Freezing one spin at a time: a lower bound for a 12-site piece of the triangular lattice in the Hubbard model

The sites, with one orbital each, lie on a triangular grid:

   1   2   3   4
 5   6       7   8   9
      10          11  12

The 17 nearest-neighbour bonds are 1–2–3–4, 5–6, 7–8–9, 11–12, 1–5, 1–6, 2–6, 3–7, 4–7, 4–8, 6–10, 8–11, 9–11 and 9–12. The Hamiltonian is H = −t Σ hᵢⱼ + Σ εᵢnᵢ + U Σ nᵢ↑nᵢ↓, where hᵢⱼ = Σσ (c†ᵢσ cⱼσ + h.c.) hops along a bond. Here t = 1 and U = 3, so energies are in units of t. The site energy εᵢ is −3 on site 6, and 0 elsewhere.

We bound E₀, the lowest energy of this finite lattice model with eight electrons, from below using only 12×12 matrices.

Bounds are rounded outwards (lower ones down, upper ones up), unless marked “about”. Gaps and percentages come from the printed numbers.

The one-electron levels are −4.292, −3.017, −2.071, −0.770, −0.383, 0.301, 0.489, 1 (three times), 1.629 and 2.114, so eight free electrons close a shell below a gap of 0.387. Minimizing the one-body part and the interaction separately gives about −20.30. From above, the best determinant found, with Sᶻ = 1, gives −15.959 and a Lanczos vector of spin 0 over 245,025 determinants gives E₀ ≤ −16.614, a correlation energy of 0.655.

Every multiplet has a state with four electrons of each spin. Write H = H↑ + H↓, where H↑ has the up spins' one-body terms and half of the interaction. The down electrons don't move in H↑ (a Falicov–Kimball model), so its minimum is found by freezing them on four sites, raising those by 1.5, and filling the lowest four levels. H↓ has the same minimum. There are 495 patterns, in 283 symmetry classes, and all were bounded in interval arithmetic in 0.01 s. These are the lowest eight and the highest two. A bond is cut if just one of its ends holds a frozen electron.

frozen on | equivalent patterns | bonds cut | moving electrons there | energy ≥
{1, 5, 10, 12} | 1 | 6 | 0.32 | −9.3673
{1, 5, 9, 10} | 2 | 7 | 0.35 | −9.3198
{1, 4, 5, 10} | 2 | 7 | 0.35 | −9.3181
{1, 5, 8, 10} | 1 | 8 | 0.39 | −9.2580
{4, 5, 10, 12} | 2 | 8 | 0.41 | −9.2441
{5, 8, 10, 12} | 1 | 9 | 0.42 | −9.2387
{3, 5, 10, 12} | 1 | 8 | 0.41 | −9.2146
{5, 9, 10, 12} | 2 | 6 | 0.43 | −9.2126
{6, 8, 9, 11} | 1 | 8 | 1.28 | −7.8543
{3, 4, 6, 7} | 1 | 7 | 1.30 | −7.8183

With {1, 5, 10, 12} frozen, the filled levels are −4.041, −2.956, −1.899 and −0.471, and the next is 0.634. Before rounding, the filled levels add up to the table's first energy, so E₀ ≥ 2×(−9.3673) = −18.7346. That closes 42% of the distance from −20.30 to the upper bound and leaves 324% of the correlation energy.

Nothing yet makes the frozen and the moving electrons share one density, as the two spins do at Sᶻ = 0 in any multiplet. Adding Σ wᵢ(nᵢ↑ − nᵢ↓) to H↑ and subtracting it from H↓ leaves H unchanged, and keeps the halves mirror images. A moving electron now pays wᵢ and a frozen one −wᵢ. The table gives mean densities per spin and site for the pattern above, each rounded on its own, and tuned values of w, with w₁ = 0.

equivalent sites | frozen | moving | trial state | w
1 | 1 | 0.10 | 0.29 | 0
2 | 0 | 0.57 | 0.35 | −0.01
3 | 0 | 0.46 | 0.33 | 0.07
4, 7 | 0 | 0.35 | 0.32 | 0.1
5 | 1 | 0.04 | 0.17 | −0.1
6 | 0 | 0.86 | 0.64 | 0.7
8 | 0 | 0.36 | 0.31 | 0.09
9, 11 | 0 | 0.37 | 0.31 | 0.11
10 | 1 | 0.04 | 0.37 | −0.1
12 | 1 | 0.13 | 0.29 | 0.03

lowest patterns now | bonds cut | filled levels' sum ≥ | Σw over the pattern | energy ≥
{2, 4, 8, 12} | 10 | −8.2593 | 0.21 | −8.4693
{1, 4, 5, 9} | 9 | −8.3561 | 0.11 | −8.4661
{2, 3, 8, 9} | 9 | −8.2061 | 0.26 | −8.4661
{4, 6, 9, 10} | 9 | −7.6555 | 0.81 | −8.4655
{2, 3, 8, 12} | 10 | −8.2839 | 0.18 | −8.4639
{4, 5, 6, 9} | 10 | −7.6517 | 0.81 | −8.4617

So E₀ ≥ 2×(−8.4693) = −16.9386, and the gap shrinks by 85%, to 50% of the correlation energy. For other U and electron numbers N the same steps give:

U | N | a lowest pattern at w = 0 | bonds cut | E₀ ≥ | with tuned w | E₀ ≤ (determinant)
−4 | 8 | {3, 6, 8, 12} | 13 | −30.226 | −29.818 | −28.089
0.5 | 8 | {1, 5, 10, 12} | 6 | −19.896 | −19.547 | −19.488
2 | 8 | {1, 5, 10, 12} | 6 | −19.095 | −17.787 | −17.214
4 | 8 | {1, 5, 10, 12} | 6 | −18.453 | −16.286 | −14.801
8 | 8 | {1, 5, 10, 12} | 6 | −17.742 | −14.710 | −11.639
16 | 8 | {1, 5, 10, 12} | 6 | −17.116 | −13.567 | −9.848
3 | 2 | {12} | 2 | −8.585 | −7.604 | −7.395
3 | 4 | {10, 12} | 3 | −14.416 | −13.198 | −12.864
3 | 6 | {1, 5, 10} | 4 | −18.245 | −16.362 | −15.773
3 | 10 | {4, 5, 7, 9, 10} | 10 | −17.494 | −16.190 | −14.646
3 | 12 | {1, 4, 7, 9, 10, 11} | 12 | −15.375 | −13.476 | −11.588
3 | 14 | {1, 3, 4, 7, 8, 9, 11} | 6 | −11.427 | −9.532 | −7.762